The anatomy of a DQG certificate for BeBH with B–H at 2.4 Å, (6e, 9o)

The model geometry is Cs, with these bond lengths in Å: Be–B 1.92; B–H 1.22. Angle: H–B–Be 121°. From there B–H is set to 2.4 Å, the pieces moving rigidly. H is the Coulomb Hamiltonian of 6 electrons in the 9 natural orbitals of a ¹A′ CASSCF/cc-pVDZ solution, with 2 inner orbitals (2 a′) kept full. This finite model is defined by its integrals in double precision, and its lower bounds say nothing about the continuum.

Orbitals (Cs labels; main atomic weights):
1 (a′): σ(Be–B); B 2s 65%, Be 2s 21%
2 (a′): σ(B–H); H 1s 41%, B 2p 38%
3 (a′): σ*(Be–B, B–H); Be 2s 34%, B 2p 31%, B 2s 16%
4 (a′): nonbonding; B 2p 53%, Be 2p 25%
5 (a′): σ*(B–H); H 1s 45%, B 2p 45%
6 (a″): B 2pπ
7 (a′): Be 2p
8 (a″): Be 2pπ
9 (a′): σ*(Be–B); Be 2p 58%, B 2p 15%, non-valence 11%

The determinant Φ with occupations |222000000⟩ lies at −39.5452 hartree. E is H's lowest singlet eigenvalue, in millihartree (mEh) from there, and −E will be called the correlation energy. Which spin and symmetry blocks of the D, Q and G conditions carry the lower bound, and which squares hold its slack?

Energy bounds are rounded outwards (lower ones down, upper ones up). The gaps and percentages that follow come from the printed numbers, except the channels' shares in Φ and Ψ, which are rounded to add up to 100%.

⟨H⟩ is linear in the one- and two-electron density matrices (the moments), so its minimum under conditions that every state obeys is a lower bound, here certified in interval arithmetic. The minimizing moments are called the optimum. With annihilators a, occupations n = a†a and their total N, ⟨B†B⟩ ≥ 0 for any linear combination B of monomials aa (D), a†a† (Q) or a†a (G). For aaa (T1) or a†aa (T2), the three-electron terms cancel in ⟨B†B + BB†⟩ ≥ 0. T2′ is ⟨B†B + CC†⟩ ≥ 0, where C is of type a†aa and B adds single annihilators to it. The moments are spin-invariant, and obey the sum rules ⟨X(N − 6)⟩ = ⟨XS_z⟩ = 0 for X = 1 or a†a. So the 6 electrons form 6 singlet and 9 triplet pairs, and the 12 holes 21 and 45. The singlet operators are P(p,q) = (a_p↑a_q↓ + a_q↑a_p↓)/√2, P(p,p) = a_p↑a_p↓ and C(p,q) = (a†_p↑a_q↑ + a†_p↓a_q↓)/√2, and the triplets are represented by R(p,q) = a_p↑a_q↑ and M(p,q) = a†_p↑a_q↓. Each condition thus splits into a singlet and a triplet channel, which are matrices with a row for each operator.

Full CI (1,316 ¹A′ functions) gives a state Ψ with the leading weights |222000000⟩ 0.656, |220200000⟩ 0.109, |202020000⟩ 0.058, |211020000⟩ 0.041, |211200000⟩ 0.027, |200220000⟩ 0.020 and occupations 1.933, 1.722, 1.586, 0.354, 0.298, 0.048, 0.027, 0.019, 0.014. Another singlet lies only about 57 mEh higher, so an optimum may resemble a mixture of states more than Ψ. Ψ proves E ≤ −169.14 and is numerically exact, so a lower bound's gap to that is its own slack. DQG gives E ≥ −200.1 in 0.6 s, a gap of 30.96 mEh, or 18% of the correlation energy.

The multipliers found write H − L = Σ w B†B, with L the bound and w ≥ 0 in mEh, up to the sum rules and the spin average. So in Φ the squares add up to −L = 200.1 mEh. These are the largest, with the leading terms of each normalized B (all such details are uncertified).
block | terms of B that annihilate Φ | its other terms | w | ⟨B†B⟩ in Φ | product
G singlet A′ | 0.38 C(1,9) − 0.33 C(3,4) + 0.32 C(4,9) + … | −0.20 C(4,3) + 0.08 C(4,2) + 0.08 C(3,3) − 0.06 C(2,2) − 0.06 C(7,2) + … | 862 | 0.058 | 50.0
G singlet A′ | 0.47 C(2,5) − 0.33 C(5,5) + 0.30 C(3,5) + … | −0.29 C(2,2) + 0.27 C(1,1) + 0.21 C(5,2) + 0.14 C(5,3) + 0.05 C(4,3) + … | 545 | 0.066 | 36.0
G singlet A″ | 0.72 C(1,6) + 0.46 C(3,8) − 0.36 C(2,8) + … | 0.18 C(6,1) + 0.09 C(8,3) − 0.07 C(8,2) − 0.05 C(6,3) + … | 290 | 0.047 | 13.6
Q singlet A′ | 0.87 P†(1,1) + 0.21 P†(2,2) + 0.20 P†(3,3) + … | 0.17 P†(6,6) + 0.14 P†(4,4) + 0.13 P†(5,5) + 0.06 P†(9,9) + 0.05 P†(7,7) + … | 160 | 0.073 | 11.7
That is 56% of the sum.

In Ψ they add up to the gap, and the bound would be exact if every B annihilated Ψ. These are the largest there.
block | terms of B that annihilate Φ | its other terms | w | ⟨B†B⟩ in Ψ | product
G singlet A′ | 0.38 C(1,9) − 0.33 C(3,4) + 0.32 C(4,9) + … | −0.20 C(4,3) + 0.08 C(4,2) + 0.08 C(3,3) − 0.06 C(2,2) − 0.06 C(7,2) + … | 862 | 0.0039 | 3.36
G singlet A′ | 0.43 C(1,5) + 0.40 C(2,7) + 0.38 C(2,5) + … | 0.13 C(5,2) + 0.10 C(5,1) − 0.10 C(3,3) + 0.07 C(7,2) + 0.06 C(4,1) + … | 271 | 0.0098 | 2.66
G singlet A′ | 0.47 C(2,5) − 0.33 C(5,5) + 0.30 C(3,5) + … | −0.29 C(2,2) + 0.27 C(1,1) + 0.21 C(5,2) + 0.14 C(5,3) + 0.05 C(4,3) + … | 545 | 0.0038 | 2.07
G singlet A′ | 0.52 C(1,4) − 0.38 C(1,9) + 0.37 C(3,9) + … | 0.20 C(1,1) − 0.19 C(3,3) + 0.08 C(4,1) − 0.04 C(5,2) + 0.04 C(9,3) + … | 233 | 0.0071 | 1.65
That is 31% of the sum.

Each channel's share of those two sums, over all its squares before rounding, and the bound without it:
channel | rows | in Φ | in Ψ | E ≥ without it | factor on the gap
D singlet | 45 | 20% | 17% | −229.0 | ×1.93
D triplet | 36 | < 1% | 8% | −203.8 | ×1.12
Q singlet | 45 | 10% | 6% | −205.1 | ×1.16
Q triplet | 36 | < 1% | < 1% | −200.1 | ×1.00
G singlet | 81 | 62% | 50% | −538 | ×11.9
G triplet | 81 | 8% | 19% | −209.0 | ×1.29

Without the G singlet, the optimum violates G, for example on orbitals 1 [σ(Be–B)], 2 [σ(B–H)], 3 [σ*(Be–B, B–H)] and 5 [σ*(B–H)]. Take B₁ = a†₅↑a₂↑, B₂ = a†₁↑a₃↑ and B₃ = a†₁↑a₂↑.
rounded mean of | Ψ | optimum
B₁†B₁ = n₂↑(1−n₅↑) = n₂↑ − n₂↑n₅↑ | 0.822 | 0.488
B₂†B₂ = (1−n₁↑)n₃↑ = n₃↑ − n₁↑n₃↑ | 0.027 | 0.075
B₃†B₃ = (1−n₁↑)n₂↑ = n₂↑ − n₁↑n₂↑ | 0.029 | 0.034
B₁†B₂ = a†₂↑a₅↑a†₁↑a₃↑ = a†₁↑a†₂↑a₅↑a₃↑ | 0.000 | 0.125
B₁†B₃ = −n₂↑a†₁↑a₅↑ | 0.000 | 0.110
B₂†B₃ = (1 − n₁↑)a†₃↑a₂↑ | 0.000 | −0.036
For B = B₁ − 2B₂ − 2B₃, the last column gives ⟨B†B⟩ = 0.488 + 4×0.075 + 4×0.034 − 4×0.125 − 4×0.110 − 8×0.036 = −0.304, against 1.046 in Ψ.

Without the D singlet, the optimum violates D, for example on orbitals 3 [σ*(Be–B, B–H)], 4 [nonbonding] and 7 [Be 2p]. Take B₁ = a₃↓a₃↑, B₂ = a₄↓a₄↑ and B₃ = a₇↓a₇↑.
rounded mean of | Ψ | optimum
B₁†B₁ = n₃↑n₃↓ | 0.741 | 0.596
B₂†B₂ = n₄↑n₄↓ | 0.164 | 0.153
B₃†B₃ = n₇↑n₇↓ | 0.004 | 0.001
B₁†B₂ = a†₃↑a†₃↓a₄↓a₄↑ | −0.309 | −0.310
B₁†B₃ = a†₃↑a†₃↓a₇↓a₇↑ | −0.033 | −0.077
B₂†B₃ = a†₄↑a†₄↓a₇↓a₇↑ | 0.020 | −0.041
For B = B₁ + 2B₂ + 2B₃, the last column gives ⟨B†B⟩ = 0.596 + 4×0.153 + 4×0.001 − 4×0.310 − 4×0.077 − 8×0.041 = −0.664, against 0.205 in Ψ.

Without the G triplet, the optimum violates G, for example on orbital 1 [σ(Be–B)]. For B = a†₁↑a₁↓, B†B = (1−n₁↑)n₁↓ = n₁↓ − n₁↑n₁↓ has the mean 0.015 in Ψ, but −0.012 in that optimum.

Without the Q singlet, the optimum violates Q, for example on orbitals 1 [σ(Be–B)], 2 [σ(B–H)] and 5 [σ*(B–H)]. Take B₁ = a†₅↑a†₅↓, B₂ = a†₂↑a†₂↓ and B₃ = a†₁↑a†₁↓.
rounded mean of | Ψ | optimum
B₁†B₁ = (1−n₅↑)(1−n₅↓) = 1 − n₅↑ − n₅↓ + n₅↑n₅↓ | 0.8395 | 0.8347
B₂†B₂ = (1−n₂↑)(1−n₂↓) = 1 − n₂↑ − n₂↓ + n₂↑n₂↓ | 0.0906 | 0.0872
B₃†B₃ = (1−n₁↑)(1−n₁↓) = 1 − n₁↑ − n₁↓ + n₁↑n₁↓ | 0.0186 | 0.0414
B₁†B₂ = a₅↓a₅↑a†₂↑a†₂↓ = a†₂↑a†₂↓a₅↓a₅↑ | −0.2532 | −0.2511
B₁†B₃ = a₅↓a₅↑a†₁↑a†₁↓ = a†₁↑a†₁↓a₅↓a₅↑ | −0.0194 | −0.1030
B₂†B₃ = a₂↓a₂↑a†₁↑a†₁↓ = a†₁↑a†₁↓a₂↓a₂↑ | 0.0091 | 0.0086
For B = B₁ + 3B₂ + 2B₃, the last column gives ⟨B†B⟩ = 0.8347 + 9×0.0872 + 4×0.0414 − 6×0.2511 − 4×0.1030 + 12×0.0086 = −0.0303, against 0.2417 in Ψ.

Without the D triplet, the optimum violates D, for example on orbitals 3 [σ*(Be–B, B–H)], 4 [nonbonding] and 7 [Be 2p]. Take B₁ = a₄↑a₃↑ and B₂ = a₇↑a₃↑.
rounded mean of | Ψ | optimum
B₁†B₁ = n₃↑n₄↑ | 0.023 | 0.027
B₂†B₂ = n₃↑n₇↑ | 0.006 | 0.000
B₁†B₂ = n₃↑a†₄↑a₇↑ | −0.006 | −0.011
In the last column B₂ has a mean square of about zero, which by Cauchy–Schwarz leaves no room for such a cross term. For B = B₁ + 2B₂, ⟨B†B⟩ = 0.027 + 4×0.000 − 4×0.011 = −0.017, against 0.023 in Ψ.

Dropping a single symmetry block of G gives these lower bounds, and factors on the gap.
symmetry | rows | singlet | triplet
A′ | 53 | −529 (×11.6) | −208.1 (×1.26)
A″ | 28 | −226.2 (×1.84) | −200.5 (×1.01)

Adding three-index channels to DQG, one at a time:
added | rows | E ≥ | gap closed | seconds
T1 doublet | 240 | −192.6 | 24% | 1.1
T1 quartet | 84 | −200.0 | 0.3% | 0.6
T2′ doublet | 738 | −171.71 | 92% | 9.9
T2′ quartet | 324 | −188.12 | 39% | 1.4
all four | 1386 | −171.70 | 92% | 13